Weighted clusters for the spin-1/2 ring-exchange model on a six-coordinated trigonal net, J = (1, 0.8), K = −0.2

Spins 1/2 sit on an infinite six-coordinated trigonal net. Its 3D cell has six sites (A1 to A6), and A2(−1,0,0) is A2 shifted by (−1,0,0) cells. Each cell's 18 bonds form two symmetry classes:
class 1, J₁ = 1: A1–A2, A1–A2(−1,0,0), A1–A4, A1–A4(0,1,0), A2–A3, A2–A3(0,0,1), A3–A5, A3–A5(0,1,0), A4–A6, A4–A6(0,0,1), A5–A6, A5–A6(1,0,0) (making a connected net)
class 2, J₂ = 0.8: A1–A3(−1,0,1), A1–A6(0,1,0), A2–A4, A2–A5(0,1,0), A3–A6, A4–A5(−1,0,1) (making chains)
H = Σ J Sᵢ·Sⱼ + K Σ R counts each bond once, with K = −0.2 and ħ = 1. Each cell has a term R on the rings A1–A2(−1,0,0)–A5(−1,1,0)–A6(0,1,0), A1–A2–A5(0,1,0)–A6(0,1,0), A1–A3(−1,0,1)–A5(−1,0,1)–A4, A1–A3(−1,0,1)–A5(−1,1,1)–A4(0,1,0), A2–A3–A6–A4 and A2–A3(0,0,1)–A6(0,0,1)–A4. It is the cyclic permutation of the four spins plus its inverse. Bound the ground-state energy per site, e.

Bounds are rounded outwards (lower ones down, upper ones up). Unless stated otherwise, gaps and percentages come from the printed numbers.

Let c₁, c₂ be the means of ⟨S·S⟩ over each class and r that of ⟨R⟩ over the rings. Then e = 2c₁ + 0.8 c₂ − 0.2 r. One bond has S·S = −3/4, 1/4 at total spin 0, 1, with levels −0.75, 0.25 in class 1; −0.6, 0.2 in class 2. R lies between −2 and 2. Term by term, e ≥ −2 × 0.75 − 0.6 − 0.4 = −2.5000.

Any state bounds e from above. These repeat a unit along the given cell vectors, perhaps with commuting or disjoint gates on top, so that interval arithmetic can evaluate them on the infinite lattice.
optimized unit | repeated by | e ≤
18 unentangled spins | (1,1,−3) (1,0,0) (0,1,0) | −0.3848
one 16-site and one 8-site cluster | (1,1,−2) (1,0,1) (0,1,1) | −0.5030
one 16-site and one 8-site cluster joined by eight 3-site gates | (1,1,−2) (1,0,1) (0,1,1) | −0.5446

For Anderson's cluster bound, spread one cell's total couplings, 12 for c₁, 4.8 for c₂ and −1.2 for r, over the matching terms in a cluster, to make an operator W. Averaged over its symmetry copies, ⟨W⟩ = 6e in the ground state, so e ≥ λ/6 for its lowest eigenvalue λ. The weights can be tuned, and other terms added with weights that cancel over equivalent places, since neither changes that average. These are five of 46 clusters tried with tuned weights, each the best trade-off of bound and simplicity in its size range, except V, picked as a weaker contrast:
I, a class-1 bond with four of its nine neighbours: A1, A2, A4, A6(0,1,0), A5(0,1,0), A4(0,1,0)
II, A1 with four of its six neighbours and two further sites: A1, A6(0,1,0), A3(−1,0,1), A2(−1,0,0), A4(0,1,0), A5(−1,1,0), A5(−1,1,1)
III, A1 with its six neighbours and four further sites: A1, A6(0,1,0), A3(−1,0,1), A2(−1,0,0), A4(0,1,0), A2, A4, A5(−1,1,0), A5(−1,1,1), A5(0,1,0), A5(−1,0,1)
IV, a triangle with ten of its twelve neighbours: A1, A2, A4, A5(0,1,0), A5(−1,0,1), A3, A6(0,0,1), A6, A3(0,0,1), A6(0,1,0), A3(−1,0,1), A1(1,0,0), A1(0,−1,0)
V, A1 with its six neighbours and six further sites: A1, A6(0,1,0), A3(−1,0,1), A2(−1,0,0), A4(0,1,0), A2, A4, A5(−1,1,0), A5(−1,1,1), A5(0,1,0), A5(−1,0,1), A2(0,1,0), A4(−1,0,0)

The table has certified lower bounds on e, with the number of free weights in brackets. The gap is from a row's best bound to the best trial state's energy, relative to 0.4946, that state's depth below the infinite-temperature energy −0.05.
cluster | sites | bonds by class | equal weights | tuned weights | added pair terms | added four-site terms | gap | seconds
I | 6 | 5+3 | −1.1227 | −0.9926 (6) | none free | none free | 91% | 0.1
II | 7 | 6+4 | −1.1173 | −0.8860 (3) | none free | none free | 69% | <0.1
III | 11 | 10+7 | −0.9856 | −0.7720 (8) | −0.7612 (15) | −0.7388 (75) | 39% | 4
IV | 13 | 12+9 | −0.8793 | −0.7544 (10) | −0.7480 (24) | not run | 41% | 3
V | 13 | 10+9 | −0.9848 | −0.7720 (9) | −0.7586 (24) | not run | 43% | 4
On III, tuned weights close 48% of the gap from −0.9856, added pair terms 2.4% and added four-site terms 5.1%. The 11 sites of III beat the 13 of V by 0.0198.

Number the sites of IV from 1 to 13. Each row's terms share its weight evenly.
for | terms | equal weight | mean in a ground state of that W | tuned weight
c₁ | 1–2, 1–3 | 2 | −0.168 | 3.68
c₁ | 2–6, 3–7 | 2 | −0.252 | 2.69
c₁ | 2–9, 3–8 | 2 | −0.307 | 2.33
c₁ | 2–12, 3–13 | 2 | −0.250 | 2.49
c₁ | 4–6, 5–7 | 2 | −0.210 | 0.89
c₁ | 4–10, 5–11 | 2 | −0.598 | −0.08
c₂ | 1–10, 1–11 | 16/15 | −0.255 | 0.1
c₂ | 2–3 | 8/15 | −0.229 | 1.9
c₂ | 2–4, 3–5 | 16/15 | −0.065 | 2.02
c₂ | 6–8, 7–9 | 16/15 | −0.463 | −0.13
c₂ | 8–13, 9–12 | 16/15 | −0.004 | 0.91
r | 1–2–4–10, 1–11–5–3 | −0.6 | 0.326 | −0.47
r | 2–6–8–3, 2–9–7–3 | −0.6 | 0.918 | −0.73
Equal weights let c₁ be −0.598 on 4–10 but −0.168 on the equivalent 1–2. Tuning gives these two terms the weights −0.040 and 1.8, and both means become −0.230 in a mixture of the tuned W's lowest states. For total Sᶻ = 1/2, 3/2, 5/2, 7/2, 9/2, W's lowest levels are −4.5271, −4.5259, −4.5216, −4.4559, −4.1834, and no other sector goes below the least of them. With these rounded weights, interval Cholesky factorization proves W ≥ −4.5272, so e ≥ −0.7546. The table's −0.7544 comes from a separate certificate, with the weights tuned to seven decimals.

That optimum still tells apart operators that the lattice makes equivalent. Added terms equalize the sets (a), (b) and (c) in turn, each the best of up to four tried, using six of the 14 further free weights.
set | added terms | mean just before its turn | weight
(a) | S·S on 2–8, 3–9 | 0.121 | 0.15
(a) | S·S on 2–10, 3–11 | 0.119 | 0.11
(a) | S·S on 4–12, 5–13 | −0.026 | −0.26
(b) | S·S on 1–4, 1–5 | 0.167 | 0.42
(b) | S·S on 2–7, 3–6 | 0.116 | −0.42
(c) | S·S on 2–11, 3–10 | 0.023 | 0.07
(c) | S·S on 2–13, 3–12 | −0.002 | −0.03
(c) | S·S on 4–8, 5–9 | 0.038 | 0.08
(c) | S·S on 4–9, 5–8 | −0.045 | −0.12
The 13 earlier weights are now 3.62, 2.75, 2.28, 2.33, 1.13, −0.11, 0.18, 1.91, 2.05, −0.19, 0.85, −0.51, −0.69. With this rounding, W ≥ −4.4961, so e ≥ −0.7494, a gain of 0.0052. With unrounded weights, the three steps bring 37%, 47% and 16% of the gain. The table's −0.7480 comes from a separate certificate, with all 24 free weights tuned to seven decimals.

The best lower bound is the table's entry for III with added four-site terms, whose certificate isn't printed. So −0.7388 ≤ e ≤ −0.5446, which is 0.1598 to 0.3540 below the unentangled state's −0.3848. Diagonalizing 18 sites with periods (1,1,0) (1,−1,−1) (0,1,−1) gives an uncertified −0.6335.
uncertified mean | optimum of cluster III | best trial state | difference × coefficient in e
c₁ | −0.2274 | −0.2282 | −0.0016
c₂ | −0.1515 | −0.0458 | 0.0846
r | 0.8133 | 0.2584 | 0.1110
The last column adds up to 0.1940, which differs from cluster III's gap of 0.1942 owing to rounding.

Retuning cluster IV, without added terms, at other values of K gives these bounds, beside its uncertified means:
K | e ≥ | c₁ | c₂ | r
−0.8 | −1.4047 | −0.16 | −0.15 | 1.19
−0.6 | −1.1704 | −0.18 | −0.16 | 1.15
−0.4 | −0.9501 | −0.20 | −0.16 | 1.04
0 | −0.6223 | −0.30 | −0.02 | 0.03
0.2 | −0.7623 | −0.22 | −0.17 | −0.96
0.6 | −1.1919 | −0.18 | −0.18 | −1.14
Used as a trial state at another K, the original ground state has energy e + (r)(K + 0.2), which can't be below that row's bound. Since e ≤ −0.5446, K = 0 gives r ≥ (−0.6223 + 0.5446)/0.2 ≥ −0.389 and K = −0.8 gives r ≤ (−1.4047 + 0.5446)/(−0.6) ≤ 1.434.